Two qubits with YY coupling, and one mode with tilted coupling

With Pauli matrices X, Y, Z and an untruncated oscillator a, in units of a's quantum,
H = 0.5(Z₁ + Z₂) + 0.5Y₁Y₂ + a†a + (X₂ + 0.5Z₂)(a + a†).
Bound the ground energy E from below, by sums of squares and by constraints on the ground state's moments.

Bounds are rounded outwards (lower ones down, upper ones up). Gaps and percentages come from the printed numbers, unless stated otherwise.

H is real. A Ritz state with up to 12 quanta gives E ≤ −2.0657632, which is S ≈ 0.948 below the uncoupled level at −1.118. Dropping the square A†A with A = X₂ + 0.5Z₂ + a leaves −1.25 + 0.5(Z₁ + Z₂) + 0.5Y₁Y₂, so E ≥ −2.3681, a gap of 0.32 S.

Any other squares A†A may be dropped too, if what remains acts on the qubits alone. Letting A combine a, a† and qubit operators of the same symmetry gives −2.1100, closing 85% of that gap. Further terms in A, the best pair first, with the runners-up in brackets:
X₂a and X₂a†: −2.0740, 97% closed (in their place, the pair with Z₁X₂a would reach about −2.0746 and that with Z₁Z₂a −2.0931).
iY₂a and iY₂a†: −2.0716, 98% closed (in their place, the pair with Z₂a would reach about −2.0716 and that with Z₁a −2.0717).
iZ₁Y₂a and iZ₁Y₂a†: −2.0692, 99% closed (in their place, the pair with Z₁a would reach about −2.0692 and that with Z₁X₂a −2.0692).

Pruned and rounded, such a certificate is H = R + Σ Qᵢⱼvᵢ†vⱼ, with Q positive semidefinite and given by its lower triangle:
v = (1, iY₁, X₂, iY₂, Z₂, iY₁X₂, a, a†, X₂a, X₂a†),
Q = [0.513; −0.114, 0.06; 0.007, −0.114, 0.513; −0.258, 0.085, −0.125, 0.161; 0.125, −0.085, 0.258, −0.124, 0.161; −0.114, 0.058, −0.114, 0.085, −0.085, 0.06; −0.077, −0.051, 0.423, −0.059, 0.191, −0.051, 0.44; 0.077, −0.051, 0.077, −0.059, 0.059, −0.051, 0, 0.06; 0.423, −0.051, −0.077, −0.191, 0.059, −0.051, −0.058, 0, 0.44; 0.077, −0.051, 0.077, −0.059, 0.059, −0.051, 0, 0.058, 0, 0.06].
Expanding reproduces H's terms with oscillators, here up to adjoints:
X₂a: 0.423 + 0.077 + 0.423 + 0.077 = 1
Z₂a: 0.191 + 0.059 + 0.191 + 0.059 = 0.5
a†a: 0.44 + 0.06 + 0.44 + 0.06 = 1
a: −0.077 + 0.077 − 0.077 + 0.077 = 0
iY₁a: 0.051 − 0.051 + 0.051 − 0.051 = 0
iY₂a: 0.059 − 0.059 + 0.059 − 0.059 = 0
iY₁X₂a: 0.051 − 0.051 + 0.051 − 0.051 = 0
X₂a†a: −2·0.058 + 2·0.058 = 0
What remains is R = −1.588 + 0.5Z₁ + 0.002X₂ + 0.16Y₁Y₂, whose lowest eigenvalue gives E ≥ −2.115. This short version closes 84% of the first gap.

Allowing every A that is linear in the oscillator is the same as minimizing ⟨H⟩ over moments of degree 2 with all ⟨A†A⟩ ≥ 0, and gives −2.0687. An eigenstate also has ⟨[H, O]⟩ = 0, which that optimum violates. Of the most violated cases, these four gain most, with shares from unrounded bounds:
[H, X₁Z₂a] = −0.5X₁ − iX₁Y₂ − X₁Z₂a + iY₁Z₂a − 2i(X₁Y₂a² + X₁Y₂a†a) has the mean 0.082. Imposed alone, it closes 29% of what is left.
[H, Y₁Y₂a] = −0.5iY₁X₂ + iY₁Z₂ − i(X₁Y₂a + Y₁X₂a) − Y₁Y₂a − i(Y₁X₂a² + Y₁X₂a†a) + 2i(Y₁Z₂a² + Y₁Z₂a†a) has the mean 0.093. Imposed alone, it closes 28% of what is left.
[H, X₁X₂a] = −X₁ + 0.5iX₁Y₂ − X₁X₂a + i(X₁Y₂a + Y₁X₂a) + i(X₁Y₂a² + X₁Y₂a†a) has the mean −0.049. Imposed alone, it closes 28% of what is left.
[H, Z₁Z₂a] = −0.5Z₁ − iZ₁Y₂ − Z₁Z₂a − 2i(Z₁Y₂a² + Z₁Y₂a†a) has the mean −0.071. Imposed alone, it closes 25% of what is left.
A ground state has ⟨O†[H, O]⟩ ≥ 0 as well, since O cannot lower its energy. One case limits the fourth moment:
O = a²: ⟨2X₂a†²a + Z₂a†²a + 2a†²a²⟩ ≤ 0.

In the table O runs over the products whose commutator fits the degree, and ⟨Oᵢ†[H, Oⱼ]⟩ is a positive matrix.
constraints | moments | lower bound | gap/S | time
degree 2: squares | 51 | −2.0687 | 0.0031 | 20 ms
and [H, O] | 51 | −2.06590 | 1.4e-4 | 20 ms
and O†[H, O] | 51 | −2.065782 | 2.0e-5 | 60 ms
degree 4: squares alone | 125 | −2.0687 | 0.0031 | 70 ms
and O†[H, O] for O = a² | 125 | −2.06619 | 4.5e-4 | 50 ms
and [H, O] | 125 | −2.0657729 | 1.0e-5 | 70 ms
and O†[H, O] | 125 | −2.0657644* | 1.3e-6 | 0.3 s
*Proved, but the solver was too inaccurate to tell whether these constraints give more.
Squares of degree 4 alone gain nothing, as their quartic terms cannot cancel. The solver's residuals are bounded with the ground state's ‖aᵏψ‖ ≤ 1.5ᵏ, which follows from taking those powers for O. Maximizing ⟨H⟩ under the last row's constraints gives E ≤ −2.0657619 with no trial state.

With ⟨H⟩ held below the Ritz bound, the sixth row encloses these moments of the equal mixture of ground states:
moment | first row's optimum (uncertified) | proved
⟨Z₁⟩ | −0.979 | [−0.9808, −0.9806]
⟨Z₂⟩ | −0.608 | [−0.6103, −0.6100]
⟨Y₁Y₂⟩ | −0.174 | [−0.1790, −0.1789]
⟨X₂a⟩ | −0.853 | [−0.8493, −0.8490]
⟨Z₂a⟩ | −0.603 | [−0.6111, −0.6105]
⟨a²⟩ | 1.154 | [1.1543, 1.1548]
⟨a†a⟩ | 1.120 | [1.1277, 1.1287]